H₂⁺ at a bond length of 2 in a spheroidal cavity: a lower bound from the local energy, built term by term

An electron moves around two fixed nuclei on the z axis: A, of charge 1, at z = −1, and B, of charge 1, at z = 1. Its distances are a from A and b from B. A hard wall confines it to a + b ≤ 4. E is the ground-state energy. In atomic units, without the constant Coulomb energy between A and B,
  H = −∇²/2 + V, with V = −1/a − 1/b.
A large variational calculation gives E ≈ −0.50945 (computed). The task is to prove a lower bound without a basis set.

Use the prolate spheroidal coordinates λ = (a + b)/2 and μ = (a − b)/2, and let p = λ² − μ², so that 1 ≤ λ ≤ 2, −1 ≤ μ ≤ 1 and V = −2λ/p. The lowest state is unique and has no nodes, so it is a function of λ and μ that is even in μ. With Δ = ∇²,
  |∇λ|² = (λ² − 1)/p, |∇μ|² = (1 − μ²)/p, ∇λ·∇μ = 0, Δλ = 2λ/p, Δμ = −2μ/p.

The local energy of φ = exp(−S) is
  W = Hφ/φ = V + ΔS/2 − |∇S|²/2.
For any state ψ of this form, integration by parts gives ⟨ψ|H − W|ψ⟩ = ∫|∇ψ − ψ∇φ/φ|²/2 ≥ 0, so E ≥ inf W (Barta's inequality). Here S must be finite inside the region. It may have cusps, but no kink across a surface, which would add a delta function to W. W is concave in the coefficients of S, so optimizing them is a convex problem with one constraint for each configuration, and only a few constraints are active. Adding a multiple of f to S changes W at the rate Δf/2 − ∇S·∇f. It can raise the best bound by at most its coefficient times the sum of these rates, weighted by the active constraints' Lagrange multipliers. Limits are for ε → 0⁺. Where W diverges, the constraint is that its leading coefficient is not negative, and the rates are those of that coefficient. The rates use the printed coefficients. Multipliers and optimized values are only computed. The multipliers add up to 1, apart from those where W diverges, and negligible ones are left out. “Proved” means that W ≥ the bound, with its denominators cleared, was verified rigorously for all configurations by Bernstein subdivision. Proved bounds are rounded down, and the gaps and their percentages come from the bounds and E as printed.

Start with S = αλ + β ln(2 − λ), for which
  W = (α − 2)λ/p − βλ/(p(2 − λ)) − β(λ² − 1)/(2p(2 − λ)²) − (α − β/(2 − λ))²(λ² − 1)/(2p).
With β = −0.8 and α = 1.2, E ≥ −1.4 is proved, which leaves a gap of 0.89 to the computed E.
At the optimum, the active constraints are:
  (1) λ = 1.59, μ = 1 (on the axis, 0.59 from B): multiplier 1
  (2) λ = 1 + ε, μ = 1 (at B): εW → α/2 − β/2 − 1, multiplier 4.1
Constraint (1) lies on μ = 1, where
  W = −βλ/((2 − λ)(λ² − 1)) − β/(2(2 − λ)²) + (α − 2)λ/(λ² − 1) − (α − β/(2 − λ))²/2.

Each new term comes from a scan of simple ones, with constants sized from the variational wave function. Every candidate in turn is added, with all the coefficients roughly optimized, and one is picked by how much of the gap it closes, with a penalty for a long Δf. The other candidates shown are sampled afterwards, favouring those that gain, but leaving out any that beat it or nearly tie. Pairs of the candidates shown are tried too, though some may be skipped. A pair is kept only if it looks clearly better than those tried that include the term picked and have no tiny coefficient. The search also tries dropping a term that it added earlier, or changing any constant in it. These tries are reported only when they are adopted.

Round 1. About 30 candidates are tried for a term γf, including these:
  f = λμ², Δf = 2(λ − 2λμ²)/p.
  f = ln(3 + λ + μ) + ln(3 + λ − μ), Δf = (2(λ − μ)/(3 + λ + μ) + (μ² − λ²)/(3 + λ + μ)² + 2(λ + μ)/(3 + λ − μ) + (μ² − λ²)/(3 + λ − μ)²)/p.
  f = λ³, Δf = 6(2λ³ − λ)/p.
  f = μ², Δf = 2(1 − 3μ²)/p.
With all the coefficients optimized again:
  f | rates at (1), (2) | weighted sum | best γ | bound
  λμ² | −4.2, −0.5 | −6.3 | −0.28 | −0.67
  ln(3 + λ + μ) + ln(3 + λ − μ) | −0.96, 0.33 | 0.39 | 3.7 | −0.64
  λ³ | −11, 1.5 | −4.9 | −0.037 | −1.23
  μ² | −1.3, −1 | −5.4 | −0.18 | −0.52
Keep μ², so that S = αλ + β ln(2 − λ) + γμ².
With γ = −0.18, β = −0.998 and α = 0.682, E ≥ −0.5198 is proved, which leaves a gap of 0.010.
At the optimum, the active constraints are:
  (1) λ = 1.237, μ = 0.62 (0.62 from B): multiplier 0.97
  (2) λ = 1.87, μ = 0.6 (1.3 from B): multiplier 0.03

Round 2. About 30 candidates are tried for a term δf, including these:
  f = μ⁴, Δf = 4(3μ² − 5μ⁴)/p.
  f = ln(3 − μ²), Δf = (2(3μ² − 1)/(3 − μ²) + 4(μ⁴ − μ²)/(3 − μ²)²)/p.
  f = λμ².
  f = μ²/(0.5 + λ), Δf = (2(1 − 3μ²)/(0.5 + λ) − 2λμ²/(0.5 + λ)² + 2μ²(λ² − 1)/(0.5 + λ)³)/p.
  f = 1/λ, Δf = −2/(λ³p).
With all the coefficients optimized again:
  f | rates at (1), (2) | weighted sum | best δ | bound
  μ⁴ | 0.84, 0.31 | 0.82 | 0.0060 | −0.5147
  ln(3 − μ²) | −0.066, −0.031 | −0.065 | −0.072 | −0.5156
  λμ² | 0.080, −2.1 | 0.015 | no gain (meaning under about 1% of what is left to gain)
  μ²/(0.5 + λ) | 0.022, 0.42 | 0.034 | 0.032 | −0.5192
  1/λ | 0.14, 1.9 | 0.19 | 0.026 | −0.5162
Keep μ⁴, so that S = αλ + β ln(2 − λ) + γμ² + δμ⁴.
With δ = 0.006, γ = −0.1794, β = −0.999 and α = 0.6779, E ≥ −0.515 is proved, which leaves a gap of 0.0056.
At the optimum, the active constraints are:
  (1) λ = 1.243, μ = 0.47 (0.77 from B): multiplier 0.9091
  (2) λ = 1.24, μ = 1 (on the axis, 0.24 from B): multiplier 0.08
  (3) λ = 1.89, μ = 1 (on the axis, 0.89 from B): multiplier 0.01
  (4) λ = 1.9, μ = 0 (in the midplane): multiplier 0.0009
Constraint (4) lies on μ = 0, where
  W = γ/λ² + (α − 2)/λ − β/(λ(2 − λ)) − β(λ² − 1)/(2λ²(2 − λ)²) − (α − β/(2 − λ))²(λ² − 1)/(2λ²).

Round 3. About 25 candidates are tried for a term ηf, including these:
  f = μ²/(1 + μ²), Δf = (2(1 − 3μ²)/(1 + μ²) + 2(7μ⁴ − 5μ²)/(1 + μ²)² + 8(μ⁴ − μ⁶)/(1 + μ²)³)/p.
  f = 1/λ², Δf = 2(1/λ² − 3/λ⁴)/p.
  f = ln(1 + λ + μ) + ln(1 + λ − μ), Δf = (2(λ − μ)/(1 + λ + μ) + (μ² − λ²)/(1 + λ + μ)² + 2(λ + μ)/(1 + λ − μ) + (μ² − λ²)/(1 + λ − μ)²)/p.
  f = ln(0.5 + λ), Δf = (2λ/(0.5 + λ) − (λ² − 1)/(0.5 + λ)²)/p.
  f = 1/λ.
  f = ln(1.2 − μ²), Δf = (2(3μ² − 1)/(1.2 − μ²) + 4(μ⁴ − μ²)/(1.2 − μ²)²)/p.
  f = ln(λ), Δf = (1/λ² + 1)/p.
With all the coefficients optimized again:
  f | rates at (1), (2), (3), (4) | weighted sum | best η | bound
  μ²/(1 + μ²) | −0.053, −0.93, −0.19, 0.28 | −0.12 | −0.0015 | −0.5146
  1/λ² | 0.40, 0.94, 2.9, 2.3 | 0.47 | 0.0099 | −0.5107
  ln(1 + λ + μ) + ln(1 + λ − μ) | −0.068, 0.90, −7.2, −5.1 | −0.066 | −0.022 | −0.5137
  ln(0.5 + λ) | −0.00092, 0.015, −3.9, −3.1 | −0.041 | −0.085 | −0.5119
  1/λ | 0.14, 0.32, 2.7, 2.1 | 0.18 | 0.028 | −0.5110
  ln(1.2 − μ²) | −0.63, 19, 3.9, −0.23 | 0.99 | 0.00030 | −0.5146
  ln(λ) | −0.040, −0.072, −4.9, −3.9 | −0.095 | −0.044 | −0.5116
Keep 1/λ², so that S = αλ + β ln(2 − λ) + γμ² + δμ⁴ + η/λ².
With η = 0.01, δ = 0.006, γ = −0.17812, β = −0.9949 and α = 0.69287, E ≥ −0.51073 is proved, which leaves a gap of 0.0013.

So far, S = 0.69287λ − 0.9949 ln(2 − λ) − 0.17812μ² + 0.006μ⁴ + 0.01/λ²
gives E ≥ −0.51073. The gap is 0.14% of the first one. Optimized, all the terms give −0.51071, and leaving out one that was added earlier would give:
  without μ²: −0.673
  without μ⁴: −0.5159

The search went further. Those steps are left out, as each gained little or was not proved, but they did lead to a better bound. The best one proved is E ≥ −0.51043, which leaves a gap of 0.00098, and comes from
  S = 0.694856λ − 0.9976 ln(2 − λ) − 0.17687μ² + 0.0067μ⁴ + 0.011/λ² + 0.002(ln(1.3 + μ) + ln(1.3 − μ)) − 0.0009λ³.